Masses 1, 2, 4 and 4 with charges 3, 3, 1 and 3 in a 3D trap, at coupling 0.2

In the 3D continuum (ħ = 1), with no exchange symmetry imposed,
H = p₁²/2 + p₂²/4 + p₃²/8 + p₄²/8 + 3r₁²/2 + 3r₂²/2 + r₃²/2 + 3r₄²/2 + 1.8/r₁₂ + 0.6/r₁₃ + 1.8/r₁₄ + 0.6/r₂₃ + 1.8/r₂₄ + 0.6/r₃₄.
Bound the lowest energy E.

Final and intermediate bounds are rounded outwards (lower ones down, upper ones up), with their coefficients rounded in the safe direction. Gaps come from the printed bounds.

1. No repulsion. Dropping the positive repulsion leaves independent oscillators, so E ≥ (3/2)(√3 + √6/2 + 1/2 + √3/2) ≥ 6.484.

2. Tangents. By convexity in r², g/r ≥ 3g/(2d) − gr²/(2d³):
d = 1.5: 1.8/r₁₂ ≥ 1.8 − 0.534r₁₂²/2
d = 1.6: 0.6/r₁₃ ≥ 0.5625 − 0.147r₁₃²/2
d = 1.5: 1.8/r₁₄ ≥ 1.8 − 0.534r₁₄²/2
d = 1.5: 0.6/r₂₃ ≥ 0.6 − 0.178r₂₃²/2
d = 1.4: 1.8/r₂₄ ≥ 1.9285 − 0.656r₂₄²/2
d = 1.4: 0.6/r₃₄ ≥ 0.6428 − 0.219r₃₄²/2
The potential is then at least 7.3338 + Σ Kᵢⱼrᵢ·rⱼ/2, with K = [1.785, 0.534, 0.147, 0.534; 0.534, 1.632, 0.178, 0.656; 0.147, 0.178, 0.456, 0.219; 0.534, 0.656, 0.219, 1.591].

3. A sum of squares. For symmetric B and the mass matrix M, Σ ‖(∇ⱼ + (Br)ⱼ)ψ‖²/(2mⱼ) ≥ 0 says that the kinetic energy plus r·BM⁻¹Br/2 is at least (3/2)Σ Bᵢᵢ/mᵢ. B = [1.31, 0.23, 0.07, 0.25; 0.23, 1.74, 0.12, 0.4; 0.07, 0.12, 1.3, 0.19; 0.25, 0.4, 0.19, 2.38] leaves
K − BM⁻¹B = [0.0256, 0.0055, 0.006875, 0.008425; 0.0055, 0.0217, −0.0005, 0.0068; 0.006875, −0.0005, 0.012375, 0.0027; 0.008425, 0.0068, 0.0027, 0.023375],
which is diagonally dominant, hence nonnegative. Dropping it, E ≥ 7.3338 + (3/2)(1.31 + 1.74/2 + 1.3/4 + 2.38/4) ≥ 11.983.

4. A Gaussian trial state. In exp(−r·Cr/20), ⟨pᵢ²⟩ = 0.15Cᵢᵢ, and each Cartesian component has the covariance 5C⁻¹. A component of rᵢⱼ has the variance σ² = 5(C⁻¹ᵢᵢ + C⁻¹ⱼⱼ − 2C⁻¹ᵢⱼ), and ⟨1/rᵢⱼ⟩ = √(2/π)/σ. Take C = [12, 3, 1, 3; 3, 16, 1, 5; 1, 1, 12, 2; 3, 5, 2, 21], whose leading minors are 12, 183, 2174, 41014, with C⁻¹ = [3667, −559, −197, −372; −559, 2859, −93, −592; −197, −93, 3489, −282; −372, −592, −282, 2174]/41014.
Kinetic energy: 0.075(12 + 16/2 + 12/4 + 21/4) ≤ 2.1188
Trap: (15/2)(3·3667 + 3·2859 + 3489 + 3·2174)/41014 ≤ 5.4108
Repulsion: √(16405.6/π)·(1.8/√7644 + 0.6/√7550 + 1.8/√6585 + 0.6/√6534 + 1.8/√6217 + 0.6/√6227) ≤ 6.3253
So E ≤ 2.1188 + 5.4108 + 6.3253 ≤ 13.855.

Result: 11.983 ≤ E ≤ 13.855. The gap is 25.4% of the trial energy's rise above step 1, 7.371.

Second case. With no exchange symmetry imposed,
H = p₁²/2 + p₂²/4 + p₃²/8 + p₄²/8 + 3r₁²/2 + 3r₂²/2 + r₃²/2 + 3r₄²/2 + 4.5/r₁₂ + 1.5/r₁₃ + 4.5/r₁₄ + 1.5/r₂₃ + 4.5/r₂₄ + 1.5/r₃₄.

1. No repulsion. Dropping the positive repulsion leaves independent oscillators, so E ≥ (3/2)(√3 + √6/2 + 1/2 + √3/2) ≥ 6.48.

2. Tangents. By convexity in r², g/r ≥ 3g/(2d) − gr²/(2d³):
d = 1.9: 4.5/r₁₂ ≥ 3.552 − 0.657r₁₂²/2
d = 2: 1.5/r₁₃ ≥ 1.125 − 0.188r₁₃²/2
d = 1.8: 4.5/r₁₄ ≥ 3.75 − 0.772r₁₄²/2
d = 2: 1.5/r₂₃ ≥ 1.125 − 0.188r₂₃²/2
d = 1.8: 4.5/r₂₄ ≥ 3.75 − 0.772r₂₄²/2
d = 1.8: 1.5/r₃₄ ≥ 1.25 − 0.258r₃₄²/2
The potential is then at least 14.552 + Σ Kᵢⱼrᵢ·rⱼ/2, with K = [1.383, 0.657, 0.188, 0.772; 0.657, 1.383, 0.188, 0.772; 0.188, 0.188, 0.366, 0.258; 0.772, 0.772, 0.258, 1.198].

3. A sum of squares. B = [1.12, 0.32, 0.1, 0.43; 0.32, 1.54, 0.12, 0.51; 0.1, 0.12, 1.11, 0.25; 0.43, 0.51, 0.25, 1.83] leaves
K − BM⁻¹B = [0.028675, −0.005625, 0.002175, 0.005825; −0.005625, 0.026175, −0.001575, 0.000875; 0.002175, −0.001575, 0.02515, 0.00065; 0.005825, 0.000875, 0.00065, 0.0302],
which is diagonally dominant, hence nonnegative. Dropping it, E ≥ 14.552 + (3/2)(1.12 + 1.54/2 + 1.11/4 + 1.83/4) ≥ 18.48.

4. A Gaussian trial state. Take C = [10, 4, 1, 5; 4, 13, 2, 6; 1, 2, 8, 3; 5, 6, 3, 16], whose leading minors are 10, 114, 875, 10156, with C⁻¹ = [1267, −252, 19, −305; −252, 1004, −116, −276; 19, −116, 1379, −221; −305, −276, −221, 875]/10156.
Kinetic energy: 0.075(10 + 13/2 + 8/4 + 16/4) ≤ 1.688
Trap: (15/2)(3·1267 + 3·1004 + 1379 + 3·875)/10156 ≤ 7.989
Repulsion: √(4062.4/π)·(4.5/√2775 + 1.5/√2608 + 4.5/√2752 + 1.5/√2615 + 4.5/√2431 + 1.5/√2696) ≤ 12.589
So E ≤ 1.688 + 7.989 + 12.589 ≤ 22.27.

Result: 18.48 ≤ E ≤ 22.27. The gap is 24.0% of the trial energy's rise above step 1, 15.79.

Third case. With no exchange symmetry imposed,
H = p₁²/2 + p₂²/4 + p₃²/8 + p₄²/8 + 3r₁²/2 + 3r₂²/2 + r₃²/2 + 3r₄²/2 + 9/r₁₂ + 3/r₁₃ + 9/r₁₄ + 3/r₂₃ + 9/r₂₄ + 3/r₃₄.

1. No repulsion. As in the last case.

2. Tangents. By convexity in r², g/r ≥ 3g/(2d) − gr²/(2d³):
d = 2.2: 9/r₁₂ ≥ 6.136 − 0.846r₁₂²/2
d = 2.2: 3/r₁₃ ≥ 2.045 − 0.282r₁₃²/2
d = 2.2: 9/r₁₄ ≥ 6.136 − 0.846r₁₄²/2
d = 2.2: 3/r₂₃ ≥ 2.045 − 0.282r₂₃²/2
d = 2.2: 9/r₂₄ ≥ 6.136 − 0.846r₂₄²/2
d = 2.2: 3/r₃₄ ≥ 2.045 − 0.282r₃₄²/2
The potential is then at least 24.543 + Σ Kᵢⱼrᵢ·rⱼ/2, with K = [1.026, 0.846, 0.282, 0.846; 0.846, 1.026, 0.282, 0.846; 0.282, 0.282, 0.154, 0.282; 0.846, 0.846, 0.282, 1.026].

3. A sum of squares. B = [0.89, 0.52, 0.19, 0.54; 0.52, 1.14, 0.21, 0.59; 0.19, 0.21, 0.53, 0.23; 0.54, 0.59, 0.23, 1.46] leaves
K − BM⁻¹B = [0.016775, −0.002825, 0.002075, 0.003975; −0.002825, 0.00775, 0.00175, 0.001475; 0.002075, 0.00175, 0.0124, 0.003025; 0.003975, 0.001475, 0.003025, 0.014225],
which is diagonally dominant, hence nonnegative. Dropping it, E ≥ 24.543 + (3/2)(0.89 + 1.14/2 + 0.53/4 + 1.46/4) ≥ 27.47.

4. A Gaussian trial state. Take C = [9, 5, 2, 6; 5, 11, 2, 7; 2, 2, 5, 3; 6, 7, 3, 13], whose leading minors are 9, 74, 330, 2311, with C⁻¹ = [403, −96, −49, −123; −96, 344, −17, −137; −49, −17, 545, −94; −123, −137, −94, 330]/2311.
Kinetic energy: 0.075(9 + 11/2 + 5/4 + 13/4) = 1.425
Trap: (15/2)(3·403 + 3·344 + 545 + 3·330)/2311 ≤ 12.255
Repulsion: √(924.4/π)·(9/√939 + 3/√1046 + 9/√979 + 3/√923 + 9/√948 + 3/√1063) ≤ 19.850
So E ≤ 1.425 + 12.255 + 19.850 = 33.53.

Result: 27.47 ≤ E ≤ 33.53. The gap is 22.4% of the trial energy's rise above step 1, 27.05.